Casimir bounds for V₁₁ as an 11-site fragment of the honeycomb lattice

Sites 1, 2, 3, 6, 9, 10, 11 are V⁴⁺ (s = 1/2); sites 4, 5, 7, 8 are V³⁺ (s = 1). H = Σ J Sᵢ·Sⱼ over 10 bonds (model values, cm⁻¹):
J = 40 on 1–3, 2–3, 9–10, 10–11
J = 20 on 2–4, 3–5, 5–6, 6–8, 7–9, 8–10
Bound E₀, the lowest of its 10,368 energies, by splitting H into solvable pieces.

Bounds are rounded outwards (lower ones down, upper ones up). Gaps, the slack and its shares come from the printed numbers.

If H is a sum of pieces, E₀ is at least the sum of their lowest eigenvalues. S(A) sums the spins on the sites A, so S(A)² = Σ s(s+1) + 2Σ Sᵢ·Sⱼ. Two such spins of sizes a and b, coupled to c (written a ⊗ b → c), have S(A)·S(B) = [c(c+1) − a(a+1) − b(b+1)]/2. Images are under (1 11)(2 9)(3 10)(4 7)(5 8).

Minimizing each bond, E₀ ≥ −4×40×(1/2)×(1/2 + 1) − 6×20×(1/2)×(1 + 1) = −240. That would need S₃·S(1,2,5) = −2×0.75 − 1 = −2.5, below its minimum −1.5.

A star is a site with some of its neighbours. A linear program shares the couplings among stars:
  20 S₃·S(1,2,5) ≥ −20×(1/2)×(2 + 1) = −30; likewise S₁₀·S(8,9,11)
  20 S₃·S(1,2) ≥ −20×(1/2)×(1 + 1) = −20; likewise S₁₀·S(9,11)
  20 S₆·S(5,8) ≥ −20×(1/2)×(2 + 1) = −30
  20 S₂·S₄ ≥ −20×(1/2)×(1 + 1) = −20; likewise S₇·S₉
Pairs in several pieces get their full J: 2×20 = 40 on 1–3, 2–3 (and pairs equivalent by symmetry). So E₀ ≥ −2×30 − 2×20 − 30 − 2×20 = −170.

Any state's mean energy bounds E₀ from above. A collinear state with 3, 4, 6, 7, 10 down satisfies every bond and gives −10×10 = −100. In a coupled state Sᵢ acts as gᵢS(A) (projection theorem), with g = 1 at first. Joining A to B adds the energy K times the product S(A)·S(B), where K = Σ J gᵢgⱼ over the bonds between them:
  Align S(1,2) to 1: g = 1/2.
  Align S(3,4) to 3/2: g = 1/3 for s = 1/2 and 2/3 for s = 1.
  Align S(7,10) to 3/2: g = 1/3 for s = 1/2 and 2/3 for s = 1.
  Align S(9,11) to 1: g = 1/2.
  S(1,2) with S(3,4), 1 ⊗ 3/2 → 1/2: product (0.75 − 2 − 3.75)/2 = −2.5, K = 2×40×(1/3)×(1/2) + 20×(1/2)×(2/3) = 20, energy −50; g scales by (2 − 2.5)/0.75 = −2/3 and 5/3.
  S(1,2,3,4) with S₅, 1/2 ⊗ 1 → 1/2: product (0.75 − 0.75 − 2)/2 = −1, K = 20×(5/9) = 100/9, energy −100/9; g scales by (0.75 − 1)/0.75 = −1/3 and 4/3.
  S(7,10) with S(9,11), 3/2 ⊗ 1 → 1/2: product (0.75 − 3.75 − 2)/2 = −2.5, K = 20×(1/2)×(2/3) + 2×40×(1/3)×(1/2) = 20, energy −50; g scales by (3.75 − 2.5)/0.75 = 5/3 and −2/3.
  S(7,9,10,11) with S₈, 1/2 ⊗ 1 → 1/2: product (0.75 − 0.75 − 2)/2 = −1, K = 20×(5/9) = 100/9, energy −100/9; g scales by (0.75 − 1)/0.75 = −1/3 and 4/3.
  S(1…5) with S(7…11), 1/2 ⊗ 1/2 → 1: product (2 − 0.75 − 0.75)/2 = 0.25, K = 0, energy 0; g scales by 1/2 and 1/2.
  S(1…5,7…11) with S₆, 1 ⊗ 1/2 → 1/2: product (0.75 − 2 − 0.75)/2 = −1, K = 2×20×(2/3) = 80/3, energy −80/3.
So E₀ ≤ −2×50 − 2×100/9 − 80/3 = −1340/9, with S = 1/2.

method | certified E₀ | relative gap to −155.14
10 bonds | ≥ −240.00 | 55%
+ 13 stars | ≥ −170.00 | 9.6%
+ mixtures of S(A)², S(B)², S(A)·S(B) on pairs, ≤ 6 connected sites, stars or bicliques (<0.1 s) | ≥ −170.00 | 9.6%
SDP, ⟨O†O⟩ ≥ 0 for O linear in the spins (30 moments, <0.1 s) | ≥ −266.97 | 72%
SDP, O quadratic (634 moments, 0.5 s) | ≥ −155.69 | 0.35%
collinear | ≤ −100.00 | 36%
coupled | ≤ −148.88 | 4.0%
diagonalization (blocks ≤ 526, 0.1 s) | −155.15 to −155.14 | 0

Uncertified ⟨Sᵢ·Sⱼ⟩, averaged over images, in the ground state (coupled state in brackets): −0.538 (−0.417) on 1–3, −0.324 (−0.417) on 2–3, −0.896 (−0.833) on 2–4, −0.527 (−0.556) on 3–5, −0.732 (−0.667) on 5–6. The last split's slack, −155.14 + 170 = 14.86, divides among its pieces by how far their means in that state (from unrounded correlations) exceed their minima:
piece | mean | minimum | share with images
20 S₃·S(1,2) | −17.23 | −20 | 37%
20 S₃·S(1,2,5) | −27.78 | −30 | 30%
20 S₂·S₄ | −17.93 | −20 | 28%
20 S₆·S(5,8) | −29.26 | −30 | 5%

Diagonalization finds S = 1/2 for the ground state. It puts other total spins, led by 3/2, above −152.69, so at least 2.45 cm⁻¹ higher.